Quantum free energy of scalar vibrations on the cubic lattice with axial second neighbours at T = 1/8

The infinite cubic lattice with axial second neighbours has a site at each integer (r₁,r₂,r₃). Sites that differ by (1,0,0), (0,1,0) or (0,0,1) share a bond of type 1, and those that differ by (2,0,0) share a bond of type 2. Each site has one displacement u, with mass 1. Bonds have energy ½κ(u − u′)², with κ = 2 on type 1 and 1 on type 2. With ħ and Boltzmann's constant 1, bound W, the excess of the quantum over the classical free energy per mode.

Bounds are rounded outwards (lower ones down, upper ones up), and the gaps between them come from the printed numbers.

W is the mean of g = T ln(sinh y/y), y = 4√x, over the eigenvalues x = ω² of D, the matrix of force constants. As a sum of T ln(1 + x/ν²) over Matsubara frequencies ν, g(x) has derivatives of alternating sign. The largest absolute row sum of D is 28, so x ≤ 28.

Summing the squares in a row of Dᵏ gives the diagonal of D²ᵏ.
D²: 14² + 6×2² + 2×1² = 222; D⁴: 222² + 4×56² + 2×52² + 2×24² + 12×8² + 14×4² + 2×1² = 69382; D⁶: 3812² + 4×1308² + 2×1140² + 2×495² + 4×336² + 8×312² + 4×168² + 2×154² + 8×144² + 8×48² + 2×30² + 32×24² + 8×12² + 4×8² + 10×6² + 2×1² = 26061036.

For k = 0, 1, …, the moments mₖ = ⟨xᵏ⟩ begin 1, 14, 222, 3812, 69382, 1320884, 26061036, 529253928. The means of (28 − x)xᵏ begin 14, 170, 2404, 37354, 621812, 10923716.

A Gauss, Radau or Lobatto rule replaces the spectrum by a few weighted nodes with the same moments up to order K, fixing none, one or both ends of x's range as nodes. The others are the roots of a polynomial that is orthogonal under the weight which vanishes at those ends. The rule integrates a Hermite interpolant of g, whose remainder has one sign, so rules with a node at 0 give lower bounds and the others upper bounds.
K = 1: Lobatto gives (1/2) g(0) + (1/2) g(28), so W ≥ 1.088.
   Gauss gives g(14), so W ≤ 1.446.
K = 2: Radau gives (13/111) g(0) + (98/111) g(111/7), so W ≥ 1.375.
   Radau gives (98/111) g(85/7) + (13/111) g(28) ≈ 1.17101 + 0.25503, so W ≤ 1.427.
K = 3: Lobatto gives 0.0706560 g(0) + 0.867435 g(1202/85) + 0.0619088 g(28) ≈ 0 + 1.2619 + 0.1348, so W ≥ 1.396.
   Gauss, from the roots of 13x² − 352x + 2042, gives 0.45493 g(8.4186) + 0.545073 g(18.6583) ≈ 0.4812 + 0.9359, so W ≤ 1.418.
K = 4: Radau, from the roots of 1021x² − 31271x + 217865, gives 0.03090 g(0) + 0.575983 g(10.717) + 0.393113 g(19.911) ≈ 0 + 0.70769 + 0.70139, so W ≥ 1.4090.
   Radau, from the roots of 1189x² − 28569x + 142741, gives 0.32595 g(7.0862) + 0.649569 g(16.9415) + 0.024485 g(28) ≈ 0.30922 + 1.05309 + 0.05332, so W ≤ 1.4157.
K = 5: Lobatto, from the roots of 142741x² − 3977256x + 24878683, gives 0.02199 g(0) + 0.4613 g(9.482) + 0.503392 g(18.3815) + 0.013316 g(28) ≈ 0 + 0.52548 + 0.85667 + 0.02900, so W ≥ 1.4111.
   Gauss, from the roots of 6733x³ − 266566x² + 3070777x − 9479422, gives 0.15754 g(4.9435) + 0.596701 g(13.4105) + 0.245756 g(21.2369) ≈ 0.11845 + 0.84065 + 0.45545, so W ≤ 1.4146.

Gaps are relative to the last row's midpoint, W ≈ 1.41, and some odd K are skipped.
K | W ≥ | W ≤ | gap/W
6 | 1.4127 | 1.4144 | 0.12%
7 | 1.41315 | 1.41406 | 0.065%
8 | 1.41354 | 1.41400 | 0.033%
10 | 1.41374 | 1.41391 | 0.012%
12 | 1.413814 | 1.413877 | 0.0045%
14 | 1.413838 | 1.413864 | 0.0018%
16 | 1.413847 | 1.413859 | 0.00085%
These rules and 16 exact moments took 0.1 s. The Wigner–Kirkwood series begins 14/3 − 592/15 + 1951744/2835 − 71047168/4725 ≈ −14383, with growing terms. At K = 8, knowing only x ≤ 56 gives W ≤ 1.41403, and having no ceiling W ≤ 1.41406, which multiply the gap by 1.1 and 1.1.

The derivatives of √x and ln x alternate too, so the K = 16 rules put the zero-point energy per mode at 1.83266 ≤ ⟨ω⟩/2 ≤ 1.83285. For the classical free energy T⟨ln(ω/T)⟩ they give only the upper bound 0.4190, since the lower rule has a node at ω = 0.